Enclosing the natural occupation numbers of AlSe

AlSe has a bond of 2.18 Å, with z pointing from Al to Se. Ĥ is the Coulomb Hamiltonian of 9 electrons (38 more are frozen) in 8 orbitals: 10σ² 11σ² 5π⁴ 12σ¹ of Hartree–Fock (ROHF) in cc-pVTZ, and the 3 virtual combinations closest to the STO-3G space. Its rounded integrals define a finite-basis problem, not the continuum one. Energies are in mEh, with totals counted from E(ROHF) = −2641.826 Eh. The spin-averaged Fock levels are 10σ −832 (88% on Se), 11σ −442 (58% on Se), 5π −326 (88% on Se), 12σ −199 (81% on Al), 6π 229 (88% on Al) and 13σ 463 (64% on Al). Percentages are uncertified weights of orbitals on atoms and, below, of vectors in excitations i → a of the ROHF determinant (only the largest are listed).

ψ is the lowest of 616 ²A₁ states (in C₂v), and n₁ ≥ … ≥ n₈ are the eigenvalues of its spin-summed one-electron density matrix. Given sharp floors L under its energy and β under the next level, bound them from the energies E and occupations of trial states φ: configuration interaction with at most a given number of unpaired electrons, the seniority. Bounds are rounded outwards. Widths are taken from the printed bounds; other table entries, intermediate steps and diagnostics use unrounded values.

As an exception, sums of occupations come from their rounded bounds. The margin (±) from Weyl's inequality is rounded up.

The second ²A₁ level (84% 11σ → 12σ), rounded down, is β = 111. A verified Cholesky factorization of Ĥ − β plus a rank-one term proves that only ψ lies below it (this step needs the whole matrix, and is not timed below). A converged Temple bound gives L ≈ −37.1602. By Eckart, the angle between φ and ψ has sin²θ ≤ (E − L)/(β − L). Half of any orbital's occupation is a probability, sin²α, and no measurement separates two states by more than their angle, so α moves by at most θ. By min–max this holds for each n_k.

Seniority 5 lies 0.17960 above L, so θ ≤ arcsin √(0.17960/148.160) ≈ 0.03483. Its n₆ = 0.0242 has α = 0.1101, so ψ's lies between 2 sin²(0.1101 − θ) and 2 sin²(0.1101 + θ), in [0.011, 0.042]. Its n₄ = 1.9626 has α = 1.4337, so ψ's lies between 2 sin²(1.4337 − θ) and 2 sin²(1.4337 + θ), in [1.941, 1.980]. Weyl's inequality with the trace distance gives only n₆ = 0.0242 ± 0.0697, which does not even prove it positive. The last column divides by the uncertified true n₆ = 0.0244.
φ | dimension | ms to find φ | E − L | θ ≤ | true θ (uncertified) | n₄ of φ | of ψ | n₆ of φ | of ψ | width/n₆
ROHF | 1 | <0.1 | 37.2 | 0.525 | 0.22 | 2 | [1.498, 2] | 0 | [0, 0.502] | 21
seniority 1 | 140 | 0.9 | 23.9 | 0.414 | 0.19 | 1.9852 | [1.541, 2] | 0.0094 | [0, 0.430] | 18
seniority 3 | 380 | 6 | 10.6 | 0.272 | 0.11 | 1.9686 | [1.700, 2] | 0.0163 | [0, 0.251] | 10
seniority 5 | 560 | 15 | 0.180 | 0.0349 | 0.011 | 1.9626 | [1.941, 1.980] | 0.0242 | [0.011, 0.042] | 1.3

With seniority 5's θ ≤ 0.0349:
occupation | φ's natural orbital | in φ | α | in ψ
n₁ | 97% 10σ | 1.9982 | 1.5407 | [1.9915, 2]
n₂, n₃ | 100% 5π | 1.9822 | 1.4762 | [1.966, 1.993]
n₄ | 97% 11σ | 1.9626 | 1.4337 | [1.941, 1.980]
n₅ | 100% 12σ | 1.0067 | 0.7887 | [0.937, 1.077]
n₆, n₇ | 100% 6π | 0.0242 | 0.1101 | [0.011, 0.042]
n₈ | 100% 13σ | 0.0198 | 0.0998 | [0.008, 0.037]

The weak occupations, from n₆ on, add up to [0.030, 0.121], while 9 less the others gives [0.00, 0.20]. Between 0.02 and 1.98, a common rule for choosing active orbitals, lies n₅, and 6 others remain undecided. Lowering L by 0.1 would widen n₆ to [0.008, 0.047], by 1 to [0.0008, 0.0783] and by 10 to [0, 0.258].

Varying Al–Se, with new orbitals, seniority 5 gives:
Al–Se | E − L | β − L | θ ≤ | n₄ of φ | of ψ | n₆ of φ | of ψ
1.90 Å | 0.138 | 178 | 0.0279 | 1.9768 (11σ) | [1.963, 1.988] | 0.0208 (6π) | [0.011, 0.034]
2.18 Å | 0.180 | 148 | 0.0349 | 1.9626 (11σ) | [1.941, 1.980] | 0.0242 (6π) | [0.011, 0.042]
2.60 Å | 0.0697 | 128 | 0.0234 | 1.9404 (11σ) | [1.923, 1.956] | 0.0264 (6π) | [0.016, 0.039]
2.90 Å | 0.0209 | 147 | 0.0120 | 1.9375 (11σ) | [1.928, 1.946] | 0.0253 (6π) | [0.020, 0.031]
3.50 Å | 0.00244 | 187 | 0.00362 | 1.9334 (11σ) | [1.9308, 1.9360] | 0.0247 (6π) | [0.0231, 0.0264]